Kerr modes with pair hopping on an infinite chain with third-neighbour bonds

The a are boson annihilation operators, with no limit on the numbers n = a†a. H is the sum of h over all shifts of the site numbers. Enclose the ground-state energy per site, e₀, for
  (a) h = −4a₁†a₁ + 9a₁†²a₁² − (3a₁² + 2a₂†²a₁² + a₄†²a₁² + h.c.)
  (b) h = a₁†a₁ + 11a₁†²a₁² − (6a₁² + 2a₂†²a₁² + 2a₄†²a₁² + h.c.)
  (c) h = −8a₁†a₁ + 9a₁†²a₁² − (12a₁² + 2a₂†²a₁² + a₄†²a₁² + h.c.)
  (d) h = −8a₁†a₁ + 10a₁†²a₁² − (6a₁² + 2a₂†²a₁² + a₄†²a₁² + h.c.)

Bounds are rounded outwards (lower ones down, upper ones up). Percentages come from the rounded numbers as printed.

(a) With |A|² = A†A, put each term that changes the n's into a square:
  2|a₁² − a₂²|² = 2a₁†²a₁² + 2a₂†²a₂² − (2a₂†²a₁² + h.c.)
  |a₁² − a₄²|² = a₁†²a₁² + a₄†²a₄² − (a₄†²a₁² + h.c.)
  (1/2)|−3 + 2a₁²|² = 9/2 + 2a₁†²a₁² − (3a₁² + h.c.)
Since a†²a² = n(n − 1), what is left, up to shifts, is −9/2 and a function of each whole number n:
  n₁(n₁ − 1) − 4n₁ ≥ −6, at n₁ = 2
The squares are nonnegative, so adding all this gives e₀ ≥ −21/2 = −10.5.

For an upper bound, take coherent states with α = (1.2) in every cell, which replace each a and a† by its α. Then ⟨h⟩ = −4·1.44 + 9·2.0736 − 6·1.44 − 4·2.0736 − 2·2.0736 = −8.1792.

Hence −10.5 ≤ e₀ ≤ −8.1792, a gap of 28% of the trial energy's depth below the vacuum (at 0).

(b) Take
  2|a₁² − a₂²|² = 2a₁†²a₁² + 2a₂†²a₂² − (2a₂†²a₁² + h.c.)
  2|a₁² − a₄²|² = 2a₁†²a₁² + 2a₄†²a₄² − (2a₄†²a₁² + h.c.)
  3|−2 + a₁²|² = 12 + 3a₁†²a₁² − (6a₁² + h.c.)
What is left, up to shifts, is −12 and
  n₁ ≥ 0, at n₁ = 0
So e₀ ≥ −12.

For an upper bound, take coherent states with α = (1.4) in every cell. Then ⟨h⟩ = 1.96 + 11·3.8416 − 12·1.96 − 4·3.8416 − 4·3.8416 = −10.0352.

Hence −12 ≤ e₀ ≤ −10.0352, a gap of 20% of the trial energy's depth below the vacuum (at 0).

(c) Take
  2|a₁² − a₂²|² = 2a₁†²a₁² + 2a₂†²a₂² − (2a₂†²a₁² + h.c.)
  |a₁² − a₄²|² = a₁†²a₁² + a₄†²a₄² − (a₄†²a₁² + h.c.)
  (6/11)|−11 + 2a₁²|² = 66 + (24/11)a₁†²a₁² − (12a₁² + h.c.)
What is left, up to shifts, is −66 and
  (9/11)n₁(n₁ − 1) − 8n₁ ≥ −260/11, at n₁ = 5
So e₀ ≥ −986/11 ≥ −89.6364.

For an upper bound, take coherent states with α = (2.4) in every cell. Then ⟨h⟩ = −8·5.76 + 9·33.1776 − 24·5.76 − 4·33.1776 − 2·33.1776 = −84.7872.

Hence −89.6364 ≤ e₀ ≤ −84.7872, a gap of 5.7% of the trial energy's depth below the vacuum (at 0).

(d) Take
  2|a₁² − a₂²|² = 2a₁†²a₁² + 2a₂†²a₂² − (2a₂†²a₁² + h.c.)
  |a₁² − a₄²|² = a₁†²a₁² + a₄†²a₄² − (a₄†²a₁² + h.c.)
  (3/5)|−5 + 2a₁²|² = 15 + (12/5)a₁†²a₁² − (6a₁² + h.c.)
What is left, up to shifts, is −15 and
  (8/5)n₁(n₁ − 1) − 8n₁ ≥ −72/5, at n₁ = 3
So e₀ ≥ −147/5 = −29.4.

For an upper bound, take coherent states with α = (1.5) in every cell. Then ⟨h⟩ = −8·2.25 + 10·5.0625 − 12·2.25 − 4·5.0625 − 2·5.0625 = −24.75.

Hence −29.4 ≤ e₀ ≤ −24.75, a gap of 19% of the trial energy's depth below the vacuum (at 0).